Heat-bath dynamics of the paths of a 3-state Markov chain

A doubly infinite sequence of the letters a, b, c is a stationary Markov chain, whose transition matrix is [[3,0,2], [3,0,2], [2,3,0]]/5. At rate 1 each site is redrawn given all the others. Bound the generator's gap Δ in equilibrium.

All bounds are rounded outwards (lower ones down, upper ones up). The percentage width comes from the printed bounds, as does the percentage after “at least”, which is rounded down.

Minus the generator is H = Σhᵢ, with projectors hᵢ = 1 − (conditional average over site i). In each context, with a dot for that site, the odds of a:b:c are
9:0:4 in a·a b·a
2:3:0 in c·a c·c
Elsewhere its value is forced.
The moves connect all fillings of 3 or more sites, so only constants are invariant.

On 2 free sites (in parentheses) between fixed ones, the nonzero blocks of H are
a(aa,ac,ca,cb)a (and 1 more with this spectrum): [[40,−20,−20,0], [−45,45,0,0], [−45,0,84,−39], [0,0,−26,26]]/65, characteristic polynomial x(x − 1)(845x² − 1690x + 414), eigenvalues 0, (65 − √2155)/65, 1, (65 + √2155)/65
a(aa,ca,cb)c (and 1 more with this spectrum): [[20,−20,0], [−45,84,−39], [0,−26,26]]/65, characteristic polynomial x(65x² − 130x + 38), eigenvalues 0, (65 − 3√195)/65, (65 + 3√195)/65
c(aa,ac,ba,bc)a: [[59,−20,−39,0], [−45,84,0,−39], [−26,0,46,−20], [0,−26,−45,71]]/65, eigenvalues 0, 1 (×2), 2
c(aa,ba)c (and 1 more with this spectrum): [[3,−3], [−2,2]]/5, eigenvalues 0, 1

A short certificate, checked exactly, is M = 0.3{h₁,h₂} + 0.7{h₂,h₃} + {h₁,h₃} + ΣᵢΣ_P aᵢ(P) Pᵢ ≥ 0, where h = ΣP, with one projector P for each context:
context | a₁, a₂, a₃ | 1 − Σa
a·a | 0.204, 0.557, 0.166 | 0.073
b·a | 0.204, 0.6, 0.123 | 0.073
c·a | 0.001, 0.25, 0.676 | 0.073
c·c | 0, 0.4, 0.527 | 0.073
The anticommutators have total weight 1 at each distance up to 2, as in H², and farther terms commute and have products ≥ 0. So the translates of M add up to at most H² − 0.073H, and Δ ≥ 0.073.

The transfer matrix on a, b, c is [[3,0,2], [3,0,2], [2,3,0]]/5. From (5x + 2)x(x − 1) = 0 its top eigenvalue is 1, with left vector (19, 6, 10) and right (1, 1, 1). So P(aa) = 57/175, P(ac) = 38/175, P(ba) = 18/175, P(bc) = 12/175, P(ca) = 4/35, P(cb) = 6/35.

Upper bounds. A test function Σₓe^(ikx)uₓ gives Δ ≤ f/S, its Dirichlet form over its variance, per site. Below, [w] is 1 where the string w occurs and 0 elsewhere. For u = [b] − [c] at k = π, f sums probability × rate × |change|² over one direction of each move that contributes: (b→a) 6/35 × 2/5 × 1; (c→a)a 4/35 × 9/13 × 1. S is the Fourier sum of the covariances at all distances, and both come from unrounded values. The best few distinct bounds from each length of string, with k the best multiple of π/2 or π/3 for each u:
u | mean | covariance at distance 0, 1, … | k | S | f | Δ ≤
[b] | 6/35 | 174/1225, −36/1225, 72/6125 | π | 6/25 | 12/175 | 2/7
[c] | 2/7 | 10/49, −4/49, 8/245 | π | 10/21 | 36/455 | 54/325
[a] − [c] | 9/35 | 934/1225, −88/1225, 176/6125 | π | 526/525 | 876/2275 | 0.385
[b] − [c] | −4/35 | 544/1225, −62/245, 124/1225 | π | 676/525 | 48/325 | 0.115
[ac] | 38/175 | 0.170, −0.0472, −76/6125 | 2π/3 | 6/25 | 996/11375 | 166/455
[cb] | 6/35 | 174/1225, −36/1225, 72/6125 | π | 6/25 | 12/175 | 2/7
[acb] | 114/875 | 0.113, −0.0170, −0.0170 | π | 0.1074 | 0.04356 | 0.406
[cbc] | 12/175 | 0.0639, −144/30625, 72/6125 | π | 492/4375 | 528/11375 | 220/533
Optimizing u on 2, 3, 4, 5, 6 sites (3, 6, 12, 24, 48 parameters, 0.06 s) gives Δ ≤ 0.1113, 0.10759, 0.107178, 0.107169, 0.107169 at k = π.

Lower bounds. Let εₘ be the least nonzero level of m consecutive terms with the worst fixed boundary. Terms more than 1 apart commute, so their products are ≥ 0, and ‖h‖ ≤ 1. Squaring the block and adding its translates, as Knabe did, then gives Δ ≥ (mεₘ − 1)/(m − 1), which no length below makes positive. Gosset and Mozgunov's weights j(m + 1 − j) on the terms give (75/77)(ε₈ − 1/15) at m = 8. More flexibly, a semidefinite program makes Σᵢⱼhᵢhⱼ/(m − |i − j|) − γΣhᵢ/m + Y⊗1 − 1⊗Y ≥ 0 on the block, where Y acts on the excited states of m − 1 terms, within each class of strings that they connect. Over all translates Y cancels and only distant products are missing, so H² ≥ γH and Δ ≥ γ.
m | largest matrix | εₘ ≥ | that boundary | Gosset–Mozgunov | unknowns in Y | γ | seconds
2 | 4 | 0.2858 | a…a | none | 4 | fails (≈ −0.022) | 0.01
3 | 8 | 0.1774 | a…a | none | 26 | 0.0950 | 0.05
4 | 16 | 0.1509 | a…a | none | 126 | 0.10675 | 0.08
5 | 32 | 0.1372 | a…a | none | 550 | 0.107146 | 0.2
6 | 64 | 0.1292 | a…a | 0.0228 | 2294 | 0.107166 | 3
7 | 128 | 0.1241 | a…a | 0.0407 | – | not run | 0.04
8 | 256 | 0.1205 | a…a | 0.0524 | – | not run | 0.1

What mattered at m = 5. Each version of that inequality is limited by a worst block state (uncertified), whose products at distance 0, 1, … add up to about the best γ, in units of its energy. With Y = 0 it has 10, 27, 32, 23, 8% of its energy on successive terms (averaged over degenerate states), whereas Y forces equal shares.
version | % of its energy in the leading contexts | products by distance | γ
Y = 0 | a·a: 55, c·a: 27, b·a: 10, c·c: 8 | 1.000, −1.090, 0.016, 0.003, ≈0 | none
no products beyond distance 1 | a·a: 64, c·a: 25, c·c: 6, b·a: 5 | 1.0000, −0.9282 | 0.0717
full | a·a: 59, c·a: 24, c·c: 9, b·a: 8 | 1.000, −0.910, 0.014, 0.003, ≈0 | 0.107146

So 0.107166 ≤ Δ ≤ 0.107169, a width of 0.0028% of the upper bound. The level ε₈ exceeds Δ by at least 12%.